The anatomy of a DQG certificate for benzocyclobutadiene (C₈H₆), (10e, 10o)

The model geometry is planar C2v, with these bond lengths in Å: C1–C2 1.34; C1–C8, C2–C3 1.51; C3–C4, C7–C8 1.35; C3–C8 1.42; C4–C5, C6–C7 1.42; C5–C6 1.37; C1–H1, C2–H2 1.07; C4–H3, C7–H6 1.08; C5–H4, C6–H5 1.08. Angles: C4–C3–C2 149°, H2–C2–C3 133°, H3–C4–C3 124°, H4–C5–C4 118°. H is the Coulomb Hamiltonian of 10 electrons in the 10 natural orbitals of a ¹A₁ CASSCF/6-31G solution, with 22 inner orbitals (12 a₁, 10 b₂) kept full. This finite model is defined by its integrals in double precision, and its lower bounds say nothing about the continuum.

Orbitals (C2v labels; main atomic weights):
1 (a₁): σ(C1–C2); C1/C2 2p 76%, C1/C2 2s 21%
2 (b₁): π(C–C); C3/C8 2p 37%, C4/C7 2p 29%, C5/C6 2p 26%
3 (b₁): π(C1–C2, C5–C6); C1/C2 2p 56%, C5/C6 2p 32%
4 (a₂): π(C–C); C4/C7 2p 63%, C3/C8 2p 25%
5 (b₁): mixed π; C5/C6 2p 33%, C1/C2 2p 33%, C3/C8 2p 27%
6 (a₂): mixed π; C1/C2 2p 34%, C5/C6 2p 32%, C3/C8 2p 30%
7 (b₁): π*(C–C); C4/C7 2p 61%, C3/C8 2p 27%
8 (a₂): π*(C1–C2, C5–C6); C1/C2 2p 56%, C5/C6 2p 34%
9 (a₂): π*(C–C); C3/C8 2p 38%, C4/C7 2p 29%, C5/C6 2p 23%
10 (b₂): σ*(C1–C2); C1/C2 2p 54%, C1/C2 2s 43%

The determinant Φ with occupations |2222200000⟩ lies at −306.2137 hartree. E is H's lowest singlet eigenvalue, in millihartree (mEh) from there, and −E will be called the correlation energy. Which spin and symmetry blocks of the D, Q and G conditions carry the lower bound, and which squares hold its slack?

Energy bounds are rounded outwards (lower ones down, upper ones up). The gaps and percentages that follow come from the printed numbers, except the channels' shares in Φ and Ψ, which are rounded to add up to 100%.

⟨H⟩ is linear in the one- and two-electron density matrices (the moments), so its minimum under conditions that every state obeys is a lower bound, here certified in interval arithmetic. The minimizing moments are called the optimum. With annihilators a, occupations n = a†a and their total N, ⟨B†B⟩ ≥ 0 for any linear combination B of monomials aa (D), a†a† (Q) or a†a (G). For aaa (T1) or a†aa (T2), the three-electron terms cancel in ⟨B†B + BB†⟩ ≥ 0. T2′ is ⟨B†B + CC†⟩ ≥ 0, where C is of type a†aa and B adds single annihilators to it. The moments are spin-invariant, and obey the sum rules ⟨X(N − 10)⟩ = ⟨XS_z⟩ = 0 for X = 1 or a†a. So the 10 electrons form 15 singlet and 30 triplet pairs, as do the 10 holes. The singlet operators are P(p,q) = (a_p↑a_q↓ + a_q↑a_p↓)/√2, P(p,p) = a_p↑a_p↓ and C(p,q) = (a†_p↑a_q↑ + a†_p↓a_q↓)/√2, and the triplets are represented by R(p,q) = a_p↑a_q↑ and M(p,q) = a†_p↑a_q↓. Each condition thus splits into a singlet and a triplet channel, which are matrices with a row for each operator.

Full CI (5,048 ¹A₁ functions) gives a state Ψ with the leading weights |2222200000⟩ 0.824, |2212110100⟩ 0.025, |2221111000⟩ 0.025, |2222020000⟩ 0.018, |2220202000⟩ 0.014, |2121201010⟩ 0.0090 and occupations 1.981, 1.956, 1.922, 1.905, 1.860, 0.140, 0.098, 0.079, 0.041, 0.019. Ψ proves E ≤ −142.854 and is numerically exact, so a lower bound's gap to that is its own slack. DQG gives E ≥ −163.7 in 0.6 s, a gap of 20.846 mEh, or 15% of the correlation energy.

The multipliers found write H − L = Σ w B†B, with L the bound and w ≥ 0 in mEh, up to the sum rules and the spin average. So in Φ the squares add up to −L = 163.7 mEh. These are the largest, with the leading terms of each normalized B (all such details are uncertified).
block | terms of B that annihilate Φ | its other terms | w | ⟨B†B⟩ in Φ | product
G singlet B₂ | 0.92 C(1,10) − 0.19 C(3,8) + 0.16 C(5,8) + … | 0.09 C(10,1) − 0.08 C(8,3) + 0.08 C(8,5) − 0.08 C(6,3) + 0.04 C(6,5) + … | 1195 | 0.035 | 41.8
G triplet B₂ | 0.67 M(2,9) + 0.49 M(4,7) − 0.27 M(3,8) + … | −0.15 M(7,4) − 0.14 M(6,5) − 0.08 M(9,2) + 0.07 M(8,3) − 0.06 M(6,3) + … | 289 | 0.058 | 16.8
G singlet A₁ | 0.38 C(6,9) + 0.35 C(2,5) − 0.32 C(4,6) + … | 0.14 C(1,1) − 0.13 C(4,4) − 0.10 C(2,2) − 0.10 C(6,4) − 0.10 C(7,5) + … | 496 | 0.024 | 11.9
G singlet B₂ | 0.46 C(7,9) + 0.40 C(2,4) + 0.32 C(5,8) + … | −0.07 C(6,3) + 0.07 C(8,5) + 0.07 C(7,4) − 0.05 C(6,5) − 0.02 C(9,2) + … | 521 | 0.017 | 8.86
That is 48% of the sum.

In Ψ they add up to the gap, and the bound would be exact if every B annihilated Ψ. These are the largest there.
block | terms of B that annihilate Φ | its other terms | w | ⟨B†B⟩ in Ψ | product
G singlet B₂ | 0.46 C(7,9) + 0.40 C(2,4) + 0.32 C(5,8) + … | −0.07 C(6,3) + 0.07 C(8,5) + 0.07 C(7,4) − 0.05 C(6,5) − 0.02 C(9,2) + … | 521 | 0.0019 | 0.990
G singlet A₁ | 0.38 C(6,9) + 0.35 C(2,5) − 0.32 C(4,6) + … | 0.14 C(1,1) − 0.13 C(4,4) − 0.10 C(2,2) − 0.10 C(6,4) − 0.10 C(7,5) + … | 496 | 0.0017 | 0.843
G triplet B₂ | 0.46 M(5,9) + 0.45 M(2,6) + 0.39 M(3,9) + … | −0.08 M(6,2) − 0.07 M(9,5) + 0.05 M(8,2) − 0.05 M(9,3) + 0.04 M(8,5) + … | 207 | 0.0038 | 0.787
D triplet B₂ | 0.55 R(4,7) + 0.54 R(2,9) − 0.36 R(5,8) + … | 0.02 R(3,4) − 0.02 R(4,5) | 142 | 0.0051 | 0.724
That is 16% of the sum.

Each channel's share of those two sums, over all its squares before rounding, and the bound without it:
channel | rows | in Φ | in Ψ | E ≥ without it | factor on the gap
D singlet | 55 | 12% | 12% | −168.5 | ×1.23
D triplet | 45 | < 1% | 8% | −164.7 | ×1.05
Q singlet | 55 | 10% | 11% | −167.8 | ×1.20
Q triplet | 45 | < 1% | 4% | −164.1 | ×1.02
G singlet | 100 | 55% | 39% | −1513 | ×65.7
G triplet | 100 | 23% | 26% | −181.3 | ×1.84

Without the G singlet, the optimum violates G, for example on orbitals 2 [π(C–C)], 3 [π(C1–C2, C5–C6)] and 10 [σ*(C1–C2)]. Take B₁ = a†₃↑a₁₀↑ and B₂ = a†₂↑a₁₀↑.
rounded mean of | Ψ | optimum
B₁†B₁ = (1−n₃↑)n₁₀↑ = n₁₀↑ − n₃↑n₁₀↑ | 0.001 | 0.234
B₂†B₂ = (1−n₂↑)n₁₀↑ = n₁₀↑ − n₂↑n₁₀↑ | 0.000 | 0.044
B₁†B₂ = −n₁₀↑a†₂↑a₃↑ | 0.000 | −0.237
In the last column the cross term's size exceeds the Cauchy–Schwarz limit √(0.234×0.044) = 0.101. For B = B₁ + B₂, ⟨B†B⟩ = 0.234 + 0.044 − 2×0.237 = −0.196, against 0.001 in Ψ.

Without the G triplet, the optimum violates G, for example on orbitals 1 [σ(C1–C2)] and 10 [σ*(C1–C2)]. Take B₁ = a†₁↑a₁↓ and B₂ = a†₁₀↑a₁₀↓.
rounded mean of | Ψ | optimum
B₁†B₁ = (1−n₁↑)n₁↓ = n₁↓ − n₁↑n₁↓ | 0.005 | 0.001
B₂†B₂ = (1−n₁₀↑)n₁₀↓ = n₁₀↓ − n₁₀↑n₁₀↓ | 0.005 | 0.000
B₁†B₂ = a†₁↓a₁↑a†₁₀↑a₁₀↓ = a†₁↓a†₁₀↑a₁₀↓a₁↑ | −0.004 | −0.006
In the last column B₂ has a mean square of about zero, which by Cauchy–Schwarz leaves no room for such a cross term. For B = B₁ + B₂, ⟨B†B⟩ = 0.001 + 0.000 − 2×0.006 = −0.011, against 0.002 in Ψ.

Without the D singlet, the optimum violates D, for example on orbitals 4 [π(C–C)], 7 [π*(C–C)] and 10 [σ*(C1–C2)]. Take B₁ = a₄↓a₄↑, B₂ = a₇↓a₇↑ and B₃ = a₁₀↓a₁₀↑.
rounded mean of | Ψ | optimum
B₁†B₁ = n₄↑n₄↓ | 0.9268 | 0.9292
B₂†B₂ = n₇↑n₇↓ | 0.0235 | 0.0284
B₃†B₃ = n₁₀↑n₁₀↓ | 0.0043 | 0.0063
B₁†B₂ = a†₄↑a†₄↓a₇↓a₇↑ | −0.1256 | −0.1272
B₁†B₃ = a†₄↑a†₄↓a₁₀↓a₁₀↑ | 0.0000 | −0.0079
B₂†B₃ = a†₇↑a†₇↓a₁₀↓a₁₀↑ | 0.0002 | −0.0125
For B = B₁ + 5B₂ + 6B₃, the last column gives ⟨B†B⟩ = 0.9292 + 25×0.0284 + 36×0.0063 − 10×0.1272 − 12×0.0079 − 60×0.0125 = −0.2508, against 0.4251 in Ψ.

Without the Q singlet, the optimum violates Q, for example on orbitals 1 [σ(C1–C2)], 4 [π(C–C)] and 7 [π*(C–C)]. Take B₁ = a†₇↑a†₇↓, B₂ = a†₄↑a†₄↓ and B₃ = a†₁↑a†₁↓.
rounded mean of | Ψ | optimum
B₁†B₁ = (1−n₇↑)(1−n₇↓) = 1 − n₇↑ − n₇↓ + n₇↑n₇↓ | 0.926 | 0.928
B₂†B₂ = (1−n₄↑)(1−n₄↓) = 1 − n₄↑ − n₄↓ + n₄↑n₄↓ | 0.022 | 0.025
B₃†B₃ = (1−n₁↑)(1−n₁↓) = 1 − n₁↑ − n₁↓ + n₁↑n₁↓ | 0.004 | 0.005
B₁†B₂ = a₇↓a₇↑a†₄↑a†₄↓ = a†₄↑a†₄↓a₇↓a₇↑ | −0.126 | −0.125
B₁†B₃ = a₇↓a₇↑a†₁↑a†₁↓ = a†₁↑a†₁↓a₇↓a₇↑ | −0.001 | −0.040
B₂†B₃ = a₄↓a₄↑a†₁↑a†₁↓ = a†₁↑a†₁↓a₄↓a₄↑ | 0.000 | −0.007
For B = B₁ + 4B₂ + 5B₃, the last column gives ⟨B†B⟩ = 0.928 + 16×0.025 + 25×0.005 − 8×0.125 − 10×0.040 − 40×0.007 = −0.227, against 0.360 in Ψ.

Without the D triplet, the optimum violates D, for example on orbitals 1 [σ(C1–C2)] and 10 [σ*(C1–C2)]. For B = a₁₀↑a₁↑, B†B = n₁↑n₁₀↑ has the mean 0.0008 in Ψ, but −0.0008 in that optimum.

Dropping a single symmetry block of G gives these lower bounds, and factors on the gap.
symmetry | rows | singlet | triplet
A₁ | 34 | −1189 (×50.2) | −169.6 (×1.28)
A₂ | 16 | −165.5 (×1.09) | −163.7 (×1.00)
B₁ | 16 | −165.4 (×1.08) | −163.7 (×1.00)
B₂ | 34 | −495 (×16.9) | −175.9 (×1.59)

Adding three-index channels to DQG, one at a time:
added | rows | E ≥ | gap closed | seconds
T1 doublet | 330 | −150.69 | 62% | 1.7
T1 quartet | 120 | −160.15 | 17% | 0.6
T2′ doublet | 1010 | −143.805 | 95% | 13
T2′ quartet | 450 | −152.57 | 53% | 2.4
all four | 1910 | −143.803 | 95% | 16